Anticommutation bounds for Ising bonds with mixed axes in a field on an 11-site fragment of the face-centred cubic lattice

With Pauli matrices X, Y, Z on 11 sites, H is the sum of
2XᵢXⱼ on i–j = 1–2, 1–3, 2–3, 3–4, 5–6, 5–10, 6–10, 7–10
ZᵢZⱼ on i–j = 2–4, 4–8, 6–7, 7–8, 8–9, 8–11
YᵢYⱼ on i–j = 4–7, 4–9, 7–11, 9–11
−2Zᵢ on every site
Bound its lowest eigenvalue E₀.

Bounds, including those on the stars' eigenvalues, are rounded outwards (lower ones down, upper ones up). Percentages come from the printed bounds.

The 29 terms alone give E₀ ≥ −19×2 − 10×1 = −48. If strings P anticommute in pairs, (Σ cP)² = Σ c². Split H into such groups, and add up their minima:
  2X₁X₂ − 2Z₁ ≥ −√8
  2X₁X₃ − 2Z₃ ≥ −√8
  2X₂X₃ − 2Z₂ ≥ −√8
  2X₃X₄ + Y₄Y₉ − 2Z₄ ≥ −3
  2X₅X₆ − 2Z₅ ≥ −√8
  2X₅X₁₀ − 2Z₁₀ ≥ −√8
  2X₆X₁₀ − 2Z₆ ≥ −√8
  2X₇X₁₀ + Y₄Y₇ − 2Z₇ ≥ −3
  Y₇Y₁₁ − 2Z₁₁ ≥ −√5
  Y₉Y₁₁ − 2Z₉ ≥ −√5
  the 7 terms left, one by one, ≥ −8
So E₀ ≥ −6×√8 − 2×3 − 6×1 − 2×√5 − 2 ≥ −35.443.

Halving some terms between two groups does better:
  2X₁X₂ − 2Z₂ ≥ −√8
  2X₁X₃ − 2Z₁ ≥ −√8
  X₂X₃ + Z₂Z₄ ≥ −√2
  X₂X₃ − 2Z₃ ≥ −√5
  X₃X₄ + Z₄Z₈ + 0.5Y₄Y₉ ≥ −1.5
  X₃X₄ + 0.5Y₄Y₇ − 2Z₄ ≥ −√5.25
  X₅X₆ + Z₆Z₇ ≥ −√2
  X₅X₆ − 2Z₆ ≥ −√5
  2X₅X₁₀ − 2Z₅ ≥ −√8
  2X₆X₁₀ − 2Z₁₀ ≥ −√8
  X₇X₁₀ + Z₇Z₈ + 0.5Y₄Y₇ ≥ −1.5
  X₇X₁₀ + 0.5Y₇Y₁₁ − 2Z₇ ≥ −√5.25
  Z₈Z₉ + 0.5Y₉Y₁₁ ≥ −√1.25
  Z₈Z₁₁ + 0.5Y₇Y₁₁ ≥ −√1.25
  0.5Y₄Y₉ − 2Z₉ ≥ −√4.25
  0.5Y₉Y₁₁ − 2Z₁₁ ≥ −√4.25
  −2Z₈ ≥ −2
So E₀ ≥ −4×√8 − 2×√2 − 2×√5 − 2×1.5 − 2×√5.25 − 2×√1.25 − 2×√4.25 − 2 ≥ −34.557.

Or split H into stars, each with the field on a site and half of each of its bonds. Their lowest eigenvalues are at least −2.829 for {1,5}, −3.202 for {2,6}, −3.606 for {3,10}, −3.317 for {4,7}, −4 for {8} and −2.693 for {9,11}, so E₀ ≥ −35.294.

From above, take a stabilizer state with Z₁ = Z₂ = Z₃ = Z₄ = Z₅ = Z₆ = Z₇ = Z₉ = Z₁₀ = Z₁₁ = +1 and Z₄Z₈ = −1. Then Z₇Z₈ = Z₄Z₈·Z₄·Z₇ = −1, Z₈Z₉ = Z₄Z₈·Z₄·Z₉ = −1, Z₈Z₁₁ = Z₄Z₈·Z₄·Z₁₁ = −1, Z₂Z₄ = Z₂·Z₄ = +1 (frustrated), Z₆Z₇ = Z₆·Z₇ = +1 (frustrated) and Z₈ = Z₄Z₈·Z₄ = −1 (frustrated). The other 12 terms average 0, as each anticommutes with one of these (X₁X₂ with Z₁, X₁X₃ with Z₁, X₂X₃ with Z₂, X₃X₄ with Z₃, X₅X₆ with Z₅, X₅X₁₀ with Z₅, X₆X₁₀ with Z₆, X₇X₁₀ with Z₇, …). So E₀ ≤ −10×2 − 4×1 + 2×1 + 2 = −20.

A Lanczos vector on 2048 states certifies E₀ ≤ −23.42857. Relative to that upper bound, the groups are 47% off, the stars 51% and the stabilizer state 15%. A moment bound minimizes ⟨H⟩ requiring only ⟨O†O⟩ ≥ 0, for O in the span of 1 and:
  the 33 single Paulis (86 moments after symmetry): E₀ ≥ −26.890, 15% off
  the 29 terms, knowing only which anticommute (Lovász): E₀ ≥ −34.243, 46% off
  the terms, with their true products (181 moments): E₀ ≥ −24.456, 4.4% off
  + all strings on a site or bond (1248 moments, 1 s): E₀ ≥ −23.42927, 0.0030% off
  + products of touching terms (1590 moments, 2 s): E₀ ≥ −23.42897, 0.0017% off

Uncertified means of each type of term:
term | Lovász | last relaxation | a ground state
XX | −0.621 | −0.309 | −0.309
ZZ | −0.837 | −0.359 | −0.359
YY | −0.290 | −0.195 | −0.195
Z | 0.824 | 0.707 | 0.707